A moment hierarchy for spins 3/2 on a pentakis dodecahedron

All 32 sites have spin s = 3/2. H = Σ J Sᵢ·Sⱼ over 90 bonds:
J = 1 on the path 1–2–…–32, 1–4, 1–5, 1–16, 1–17, 2–4, 2–10, 2–15, 2–16, 3–7, 3–9, 3–10, 4–6, 4–7, 5–17, 5–18, 5–19, 6–19, 6–20, 7–9, 7–20, 8–12, 8–20, 8–22, 9–11, 9–12, 10–14, 10–15, 11–13, 11–14, 12–22, 12–23, 13–23, 13–31, 13–32, 14–29, 14–31, 15–29, 16–28, 16–29, 17–27, 17–28, 18–25, 18–27, 19–21, 19–25, 20–22, 21–24, 21–25, 22–24, 23–32, 24–26, 24–32, 25–27, 26–30, 26–32, 27–30, 28–30, 29–31, 30–32
It has 1.8×10¹⁹ states and 120 site symmetries. Enclose its ground-state energy E₀.

Bounds are rounded outwards (lower ones down, upper ones up). Gaps and percentages come from the printed bounds.

Luttinger–Tisza. As a matrix, J + diag(μ) ⪰ 0 for μ = 2.77 on {1,3,6,8,11,15,18,21,23,26,28,31} and 2.43 on {2,4,5,7,9,10,12,13,14,16,17,19,20,22,24,25,27,29,30,32}. Then H + ½Σ μSᵢ² is a sum of squares, and E₀ ≥ −½Σ μ s(s+1) = −½(12×2.77×3.75 + 20×2.43×3.75) ≥ −153.45. With s² instead, unentangled states have ⟨H⟩ ≥ −92.07.

Or split H into solvable pieces and their symmetry images, and add up the minima. S(A) sums the spins on the sites A:
  0.25 S(1,2,4)² ≥ 0.25×(1/2)×(3/2) = 0.1875 [60 images]
Pairs in several pieces get their full J: 2×0.5 = 1 on 1–2, 2–4 (and pairs equivalent by symmetry). Subtract the squares' s(s+1) terms, 45×3.75 = 168.75. So E₀ ≥ 60×0.1875 − 168.75 = −157.5.

Matrix-product states of spin 0 keeping 10, 30, 100 and 300 multiplets (230 s) certify E₀ ≤ −96.91, −102.03, −105.37 and −107.06. From below, minimize ⟨H⟩ over moments that obey ⟨O†O⟩ ≥ 0 for O in a growing span of operators, and two commutator conditions that any ground state meets. Quadratics are Sᵢ·Sⱼ, Sᵢ×Sⱼ and the symmetric traceless tensors SᵢᵃSⱼᵇ (also with i = j). Gaps are relative to the best trial energy, −107.06:
  the identity and the 32 spins, which is Luttinger–Tisza with the best μ (12 moments, <0.1 s): E₀ ≥ −153.21, gap 43%
  + quadratics on the 90 bonds (178 moments, 0.4 s): E₀ ≥ −117.88, gap 10%
  + quadratics on 240 pairs within distance 2 (727 moments, 2 s): E₀ ≥ −115.95, gap 8.3%
  + quadratics on all 496 pairs (1221 moments, 18 s): E₀ ≥ −115.11, gap 7.5%
  + ⟨[H, Sᵢ·Sⱼ×Sₖ]⟩ = 0 (1221 moments, 15 s): E₀ ≥ −115.08, gap 7.5%
  + ⟨[O†, [H, O]]⟩ ≥ 0 (1221 moments, 36 s): E₀ ≥ −114.64, gap 7.1%
So −3.583 ≤ E₀/32 ≤ −3.345. Entanglement gains at least −92.07 + 107.06 = 14.99, and the enclosure's width, 7.58, is 51% of that.

The quadratics gain 38.1 in reaching −115.11. That bound falls to −121.37 (16% of the gain lost) without Sᵢ·Sⱼ, falls to −141.56 (69% of the gain lost) without Sᵢ×Sⱼ and barely changes without the tensors.

Uncertified mean ⟨Sᵢ·Sⱼ⟩ in the last relaxation (trial state in brackets), for 396 of the 496 pairs:
  distance 1: −1.50 (−1.54) on 60 pairs like 1–2, −0.83 (−0.48) on 30 pairs like 2–4
  distance 2: 1.75 (1.78) on 30 pairs like 1–3, −0.54 (−0.77) on 60 pairs like 1–7, 1.09 (1.03) on 60 pairs like 2–5
  distance 3: 1.66 (1.66) on 30 pairs like 1–8, −1.33 (−1.27) on 60 pairs like 1–9
  distance 4: −0.77 (−0.90) on 60 pairs like 1–12
  distance 5: 1.35 (1.47) on 6 pairs like 1–23
The pieces' gap of 47% arises as the trial state's unrounded correlations give 0.25 S(1,2,4)² ≈ 1.03 against 0.1875.

With ⟨H⟩ at most the trial energy, quadratics and commutators certify that in any ground state ⟨Sᵢ·Sⱼ⟩, averaged over the 30 pairs like 2–4, is in [−1.74, 0.39], which leaves its sign open. Likewise S(S+1) ≤ 74.3, so the total spin is at most 8.